Ground-state bootstrap of a Kerr oscillator with one- and four-photon driving

A bosonic mode a has, with no cut-off on the number of quanta,
  H = a†²a² + a†a − 0.5(a† + a) + 0.1(a†⁴ + a⁴).
Bound its lowest eigenvalue E₀ on both sides.

Bounds, including derived ones, are rounded outwards (lower ones down, upper ones up). Widths and growth factors come from the printed numbers, and keep two significant digits.

Means are taken in a ground state, averaged over complex conjugation, so they are real. The equation of motion is
  [a, H] = 0.4a†³ + 2a†a² + a − 0.5
For y(m, n) = ⟨a†ᵐaⁿ⟩, stationarity is the recursion
  −0.4n y(m + 3, n − 1) + 2(m − n) y(m + 1, n + 1) + 0.4m y(m − 1, n + 3) − 0.6n(n − 1) y(m + 2, n − 2) + (m − n)(m + n) y(m, n) + 0.6m(m − 1) y(m − 2, n + 2) + 0.5n y(m, n − 1) − 0.5m y(m − 1, n) − 0.4n(n − 2)(n − 1) y(m + 1, n − 3) + 0.4m(m − 2)(m − 1) y(m − 3, n + 1) − 0.1n(n − 3)(n − 2)(n − 1) y(m, n − 4) + 0.1m(m − 3)(m − 2)(m − 1) y(m − 4, n) = 0
Some of its first cases, as ⟨[O, H]⟩ = 0, are
  O = a: 0.4⟨a³⟩ + 2⟨a†a²⟩ + ⟨a⟩ − 0.5 = 0
  O = a²: 4.8⟨a†a³⟩ + 5.2⟨a²⟩ − ⟨a⟩ = 0
  O = a†a²: −0.4⟨a⁵⟩ + 0.8⟨a†a⁴⟩ + 2⟨a†²a³⟩ + 1.2⟨a³⟩ + 3⟨a†a²⟩ + 0.5⟨a²⟩ − ⟨a†a⟩ = 0
  O = a³: 6⟨a†a⁴⟩ + 1.2⟨a†²a³⟩ + 9⟨a³⟩ + 3.6⟨a†a²⟩ − 1.5⟨a²⟩ + 2.4⟨a⟩ = 0
No operator lowers the ground energy, so ⟨O†[H, O]⟩ ≥ 0:
  O = a: −0.4⟨a⁴⟩ − 2⟨a†²a²⟩ − ⟨a†a⟩ + 0.5⟨a⟩ ≥ 0
  O = a†: 0.4⟨a⁴⟩ + 2⟨a†²a²⟩ + 5⟨a†a⟩ − 0.5⟨a⟩ + 1 ≥ 0
  O = a†a: −1.6⟨a⁴⟩ + 0.5⟨a⟩ ≥ 0
  O = a²: −0.8⟨a†a⁵⟩ − 4⟨a†³a³⟩ − 1.2⟨a⁴⟩ − 4⟨a†²a²⟩ + ⟨a†a²⟩ ≥ 0
  O = a†²: 0.8⟨a†a⁵⟩ + 4⟨a†³a³⟩ + 2.8⟨a⁴⟩ + 28⟨a†²a²⟩ − ⟨a†a²⟩ + 40⟨a†a⟩ − 2⟨a⟩ + 8 ≥ 0

For a short certificate, H equals −0.2556 + v†Gv, where the positive pivots of G's Gaussian elimination show that it is a sum of squares:
  v = (a², a†², a, a†, 1), G = [0.98984, 0.1, 0.00005, 0.00065, −0.0899; 0.1, 0.01016, −0.00065, −0.00005, −0.00876; 0.00005, −0.00065, 0.94894, 0.09866, −0.4527; 0.00065, −0.00005, 0.09866, 0.01042, −0.0472; −0.0899, −0.00876, −0.4527, −0.0472, 0.22486], pivots ≈ 0.99, 5.7×10⁻⁵, 0.94, 1.2×10⁻⁴, 7.0×10⁻⁴
So E₀ ≥ −0.2556.

By themselves, squares O†O with O above degree 2 add nothing, since their leading terms can't cancel. They count in the rows that impose both ⟨O†O⟩ ≥ 0 and ⟨O†[H, O]⟩ ≥ 0. The table has the least and greatest ⟨H⟩ that the constraints allow, for all O up to a degree, from exactly checked semidefinite duals. The width between them is relative to 0.0379, the best upper bound's gain over the best coherent state, whose energy is about −0.2106.

constraints | free moments | lower | upper | width | seconds
squares only | 8 | −0.2547 | none | — | 0.009
both, degree 2 | 9 | −0.2547 | −0.2110 | 1.2 | 0.02
both, degree 3 | 12 | −0.248512 | −0.2463 | 0.058 | 0.04
both, degree 4 | 15 | −0.2484671081 | −0.248467062 | 1.2×10⁻⁶ | 0.06

A trial state with 70 oscillator states gives E₀ ≤ −0.2484670983. With constraints left out at degree 4, each bound's distance from the opposite end of the best interval, [−0.2484671081, −0.2484670983], grows by the factor in brackets:

restriction | lower | upper
O above degree 2 only annihilates | −0.2523 (×3.9×10⁵) | −0.2159 (×7.1×10⁵)
O above degree 2 has at most one creation operator | −0.24905 (×59000) | −0.2160 (×7.0×10⁵)
⟨O†[H, O]⟩ ≥ 0 only to degree 3, stationarity kept | −0.248467120 (×2.2) | −0.248467035 (×1.6)
⟨O†O⟩ only to degree 3 | −0.248484 (×1700) | −0.2474 (×23000)

With ⟨H⟩ at most the trial state's energy, the constraints bound other means, beside uncertified values.

mean of | certified at degree 4 | an optimum with squares only
a†a | [0.19318, 0.19319] | 0.20
a†²a² | [0.02973, 0.02974] | 0.036
a† + a | [0.85054, 0.85056] | 0.86
a†² + a² | [0.18011, 0.18012] | 0.16

The best coherent state, rounded to a = 0.4, gives E₀ ≤ −0.2092. On the Fock states |0⟩, |1⟩, |2⟩, |4⟩, |5⟩,
  H = [0, −0.5, 0, 0.2√6, 0; −0.5, 1, −0.5√2, 0, 0.2√30; 0, −0.5√2, 4, 0, 0; 0.2√6, 0, 0, 16, −0.5√5; 0, 0.2√30, 0, −0.5√5, 25],
and the vector (1, 0.46, 0.08, −0.03, −0.02) gives E₀ ≤ −0.2471. The ratio ⟨a†²a²⟩/⟨a†a⟩² is in [0.7965, 0.7970], so the number distribution is narrower than Poisson's. The variance of a + a† is in [0.8430, 0.8431], below the vacuum's 1.